Two-electron density-matrix bounds for triplet CCS, (10e, 9o)

The model geometry, chosen for the triplet, is linear, with these bond lengths in Å: C1–C2 1.32; C2–S 1.57. H is the Coulomb Hamiltonian of 10 electrons in the 9 natural orbitals of a ³A₂ CASSCF/cc-pVDZ solution, with 9 inner orbitals (7 a₁, 1 b₁, 1 b₂) kept full. This finite model is defined by its integrals in double precision, and its lower bounds say nothing about the continuum.

Orbitals (C2v labels; main atomic weights):
1 (a₁): σ(C2–S); S 3p 42%, C1 2s 17%, C2 2p 15%
2 (a₁): σ(C1–C2, C2–S); C1 2s 49%, C1 2p 22%
3 (b₁), 4 (b₂): π(C2–S); S 3p 52%, C2 2p 40%
5 (b₁), 6 (b₂): mixed π; C1 2p 44%, S 3p 38%
7 (b₁), 8 (b₂): π*(C1–C2, C2–S); C1 2p 47%, C2 2p 41%
9 (a₁): σ*(C2–S); S 3p 41%, C2 2s 25%, C2 2p 18%

The determinant Φ with occupations |222211000⟩ and unpaired spins up lies at −473.1094 hartree. E is H's lowest triplet eigenvalue, in millihartree (mEh) from there, and −E will be called the correlation energy. How closely does each positivity condition bound E, and what does it forbid?

Energy bounds are rounded outwards (lower ones down, upper ones up). The gaps and percentages that follow come from the printed numbers, and are rounded down where marked ≥.

⟨H⟩ is linear in the one- and two-electron density matrices (the moments), so its minimum under conditions that every state obeys is a lower bound, here certified in interval arithmetic. The minimizing moments are called the optimum. With annihilators a, occupations n = a†a and their total N, ⟨B†B⟩ ≥ 0 for any linear combination B of monomials aa (D), a†a† (Q) or a†a (G). For aaa (T1) or a†aa (T2), the three-electron terms cancel in ⟨B†B + BB†⟩ ≥ 0. With S_z = S = 1, the sum rules are ⟨X(N↑ − 6)⟩ = ⟨X(N↓ − 4)⟩ = ⟨XS₊⟩ = 0 for X = 1 or a†a. They fix 15 ↑↑, 24 ↑↓ and 6 ↓↓ electron pairs, and 3, 15 and 10 hole pairs. The 1,287 distinct moments fill blocks of these sizes.
operators | A₁ | A₂ | B₁ | B₂
D, Q, ΔS_z = 0 | 27 | 18 | 18 | 18
D, Q, ΔS_z = ±1 | 9 | 9 | 9 | 9
G, ΔS_z = 0 | 54 | 36 | 36 | 36
G, ΔS_z = ±1 | 27 | 18 | 18 | 18
T1, ΔS_z = ±1/2 | 81 | 81 | 81 | 81
T1, ΔS_z = ±3/2 | 19 | 27 | 19 | 19
T2, ΔS_z = ±1/2 | 270 | 243 | 270 | 270
T2, ΔS_z = ±3/2 | 81 | 81 | 81 | 81

H couples Φ by V = 73 mEh to a function with occupations |221122000⟩ that lies Δ = 435 above it, so those two alone reach about Δ/2 − √(V² + Δ²/4) = −12. Full CI (1,902 ³A₂ functions) gives a state Ψ with the leading weights |222211000⟩ 0.896, |221122000⟩ 0.014, |222200110⟩ 0.0082, |221211100⟩ 0.0070, |222111010⟩ 0.0070, |221111110⟩ 0.0051 and occupations 1.975, 1.972, 1.942, 1.942, 1.013, 1.013, 0.059, 0.059, 0.026. Ψ proves E ≤ −110.991 and is numerically exact, so a lower bound's gap to that is its own slack. Among cheaper upper bounds, CISD (145 functions) gives −102.9, CISDT (625 functions) gives −106.4 and CISDTQ (1,332 functions) gives −110.801, with excitations counted by orbital occupations.

In the ladder, Pauli caps each spin orbital at one electron. An eigenvalue is the least value of a condition's mean square over B with coefficients of norm 1, and the last column has those below −10⁻⁵ of the next two conditions, at each optimum.
conditions | E ≥ | gap | gap over −E | seconds | eigenvalues
D | −6654 | 6543.009 | 5895% | 0.8 | Q −4.0, G −21
D+Pauli | −4931 | 4820.009 | 4343% | 0.7 | Q −1.0, G −7.5
DQ | −1009 | 898.009 | 809% | 0.7 | G −1.6, T1 −0.47
DG | −145.4 | 34.409 | 31% | 0.9 | Q −0.052, T1 −0.055
DQG | −128.64 | 17.649 | 16% | 1.1 | T1 −0.013, T2 −0.026
DQG+T1 | −119.44 | 8.449 | 7.6% | 2.2 | T2 −0.0066
DQG+T2 | −112.146 | 1.155 | 1.0% | 16 | T1 −0.00014
DQG+T1+T2 | −112.145 | 1.154 | 1.0% | 18 | –

D alone lets orbital 1 [σ(C2–S)] hold 4.98 electrons, and Pauli closes 26% of the D gap.

The D+Pauli optimum violates Q, for example on orbitals 1 [σ(C2–S)] and 6 [mixed π]. For B = a†₁↑a†₆↑, B†B = (1−n₁↑)(1−n₆↑) = 1 − n₁↑ − n₆↑ + n₁↑n₆↑ has the rounded mean 0.000 in Ψ, but −0.874 in that optimum. In all, Q closes 81% of the D+Pauli gap. Imposing this inequality alone gives E ≥ −4913, or 0.5% of the gain from Q. All of Q on these 2 orbitals gives E ≥ −4905, or 0.7% of that gain.

The DQ optimum violates G, for example on orbitals 5, 6 [mixed π] and 7, 8 [π*(C1–C2, C2–S)]. Take B₁ = a†₈↑a₇↑ and B₂ = a†₆↓a₅↓.
rounded mean of | Ψ | DQ
B₁†B₁ = n₇↑(1−n₈↑) = n₇↑ − n₇↑n₈↑ | 0.028 | 0.061
B₂†B₂ = n₅↓(1−n₆↓) = n₅↓ − n₅↓n₆↓ | 0.018 | −0.090
B₁†B₂ = a†₇↑a₈↑a†₆↓a₅↓ = a†₆↓a†₇↑a₈↑a₅↓ | −0.001 | 0.348
The last column's −0.090 for B₂ is already impossible, and the cross term makes it worse. For B = B₁ − B₂, ⟨B†B⟩ = 0.061 − 0.090 − 2×0.348 = −0.725, against 0.048 in Ψ. In all, G closes 98% of the DQ gap. Imposing this 2×2 block alone gains next to nothing. All of G on these 4 orbitals gives E ≥ −977, or 3.6% of the gain from G.

The DG optimum violates Q, for example on orbitals 5, 6 [mixed π]. For B = a†₅↑a†₆↑, B†B = (1−n₅↑)(1−n₆↑) = 1 − n₅↑ − n₆↑ + n₅↑n₆↑ has the mean 0.009 in Ψ, but −0.008 in that optimum. In all, Q closes 49% of the DG gap. Imposing this inequality alone gains next to nothing. All of Q on these 2 orbitals gains next to nothing.

The DQG optimum violates T1, for example on orbitals 2 [σ(C1–C2, C2–S)], 3, 4 [π(C2–S)] and 5, 6 [mixed π]. Take B₁ = a₄↓a₃↓a₂↓ and B₂ = a₆↓a₅↓a₂↓ (braces are anticommutators).
rounded mean of | Ψ | DQG
{B₁†, B₁} = n₂↓n₃↓n₄↓ + (1−n₂↓)(1−n₃↓)(1−n₄↓) = 1 − n₂↓ − n₃↓ − n₄↓ + n₂↓n₃↓ + n₂↓n₄↓ + n₃↓n₄↓ | 0.919 | 0.920
{B₂†, B₂} = n₂↓n₅↓n₆↓ + (1−n₂↓)(1−n₅↓)(1−n₆↓) | 0.024 | 0.020
{B₁†, B₂} = [n₂↓ + (1−n₂↓)]a†₃↓a†₄↓a₆↓a₅↓ = a†₃↓a†₄↓a₆↓a₅↓ | −0.116 | −0.159
In the last column the cross term's size exceeds the Cauchy–Schwarz limit √(0.920×0.020) = 0.136. For B = B₁ + 5B₂, ⟨B†B + BB†⟩ = 0.920 + 25×0.020 − 10×0.159 = −0.170, against 0.359 in Ψ. In all, T1 closes 52% of the DQG gap. Imposing this 2×2 block alone gives E ≥ −128.58, or 0.7% of the gain from T1. All of T1 on these 5 orbitals gives E ≥ −128.58, or 0.7% of that gain.

The DQG optimum violates T2, for example on orbitals 3, 4 [π(C2–S)], 5, 6 [mixed π] and 8 [π*(C1–C2, C2–S)]. Take B₁ = a†₃↓a₈↓a₆↓ and B₂ = a†₅↓a₈↓a₄↓.
rounded mean of | Ψ | DQG
{B₁†, B₁} = (1−n₃↓)n₆↓n₈↓ + n₃↓(1−n₆↓)(1−n₈↓) = n₃↓ − n₃↓n₆↓ − n₃↓n₈↓ + n₆↓n₈↓ | 0.925 | 0.915
{B₂†, B₂} = n₄↓(1−n₅↓)n₈↓ + (1−n₄↓)n₅↓(1−n₈↓) | 0.020 | 0.022
{B₁†, B₂} = −[n₈↓ + (1−n₈↓)]a†₅↓a†₆↓a₄↓a₃↓ = −a†₅↓a†₆↓a₄↓a₃↓ | 0.116 | 0.159
In the last column the cross term's size exceeds the Cauchy–Schwarz limit √(0.915×0.022) = 0.142. For B = B₁ − 5B₂, ⟨B†B + BB†⟩ = 0.915 + 25×0.022 − 10×0.159 = −0.125, against 0.265 in Ψ. In all, T2 closes 93% of the DQG gap. Imposing this 2×2 block alone gives E ≥ −128.60, or 0.2% of the gain from T2. All of T2 on these 5 orbitals gives E ≥ −128.23, or 2.5% of that gain.

The DQG+T1 optimum violates T2, for example on orbitals 1 [σ(C2–S)], 2 [σ(C1–C2, C2–S)] and 9 [σ*(C2–S)]. Take B₁ = n₁↑a₉↑, B₂ = n₂↑a₉↑, B₃ = a†₁↑a₉↑a₂↑ and B₄ = a†₂↑a₉↑a₁↑, with {B₃†, B₄} = 0.
rounded mean of | Ψ | DQG+T1
{B₁†, B₁} = n₁↑n₉↑ + n₁↑(1−n₉↑) = n₁↑ | 0.9870 | 0.9857
{B₂†, B₂} = n₂↑n₉↑ + n₂↑(1−n₉↑) | 0.9858 | 0.9832
{B₃†, B₃} = (1−n₁↑)n₂↑n₉↑ + n₁↑(1−n₂↑)(1−n₉↑) | 0.0202 | 0.0198
{B₄†, B₄} = n₁↑(1−n₂↑)n₉↑ + (1−n₁↑)n₂↑(1−n₉↑) | 0.0066 | 0.0045
{B₁†, B₂} = n₁↑n₂↑n₉↑ + n₁↑n₂↑(1−n₉↑) = n₁↑n₂↑ | 0.9729 | 0.9723
{B₁†, B₃} = −n₉↑a†₁↑a₂↑ | 0.0050 | 0.0054
{B₁†, B₄} = −(1 − n₉↑)a†₂↑a₁↑ | −0.0048 | −0.0057
{B₂†, B₃} = −(1 − n₉↑)a†₁↑a₂↑ | −0.0048 | −0.0057
{B₂†, B₄} = −n₉↑a†₂↑a₁↑ | 0.0050 | 0.0054
For B = 2B₁ − 2B₂ − B₃ + 3B₄, the last column gives ⟨B†B + BB†⟩ = 4×0.9857 + 4×0.9832 + 0.0198 + 9×0.0045 − 8×0.9723 − 4×0.0054 − 12×0.0057 − 4×0.0057 − 12×0.0054 = −0.0201, against 0.0308 in Ψ. In all, T2 closes 86% of the DQG+T1 gap. Imposing this 4×4 block alone gains next to nothing. All of T2 on these 3 orbitals gives E ≥ −119.39, or 0.7% of the gain from T2.

The optima's moments, here and above, are uncertified. In this selection, n with no arrow counts both spins, and S is an orbital's spin.
rounded mean of | Ψ | DQG+T1+T2 | DQG+T1 | DQG | DQ
n₁ | 1.975 | 1.974 | 1.966 | 1.957 | 1.451
n₂ | 1.972 | 1.970 | 1.961 | 1.947 | 1.178
n₃, n₄ | 1.942 | 1.939 | 1.930 | 1.927 | 1.541
n₅, n₆ | 1.013 | 1.014 | 1.023 | 1.026 | 1.214
n₇, n₈ | 0.059 | 0.061 | 0.068 | 0.078 | 0.691
n₉ | 0.026 | 0.027 | 0.030 | 0.034 | 0.481
a†₇↑a†₇↓a₃↓a₃↑ | −0.060 | −0.061 | −0.066 | −0.073 | −0.117
a†₇↑a†₇↓a₂↓a₂↑ | −0.049 | −0.050 | −0.061 | −0.075 | −0.108
a†₉↑a†₉↓a₁↓a₁↑ | −0.049 | −0.049 | −0.052 | −0.060 | −0.075
S₅·S₆ | 0.232 | 0.231 | 0.223 | 0.219 | 0.189
S₁·S₉ | −0.008 | −0.008 | −0.008 | −0.008 | −0.053

So −112.145 ≤ E ≤ −110.991. CISD provably holds at least 102.9/128.64 ≥ 79.9% of the correlation energy by DQG, and 102.9/112.145 ≥ 91.7% by DQG+T1+T2.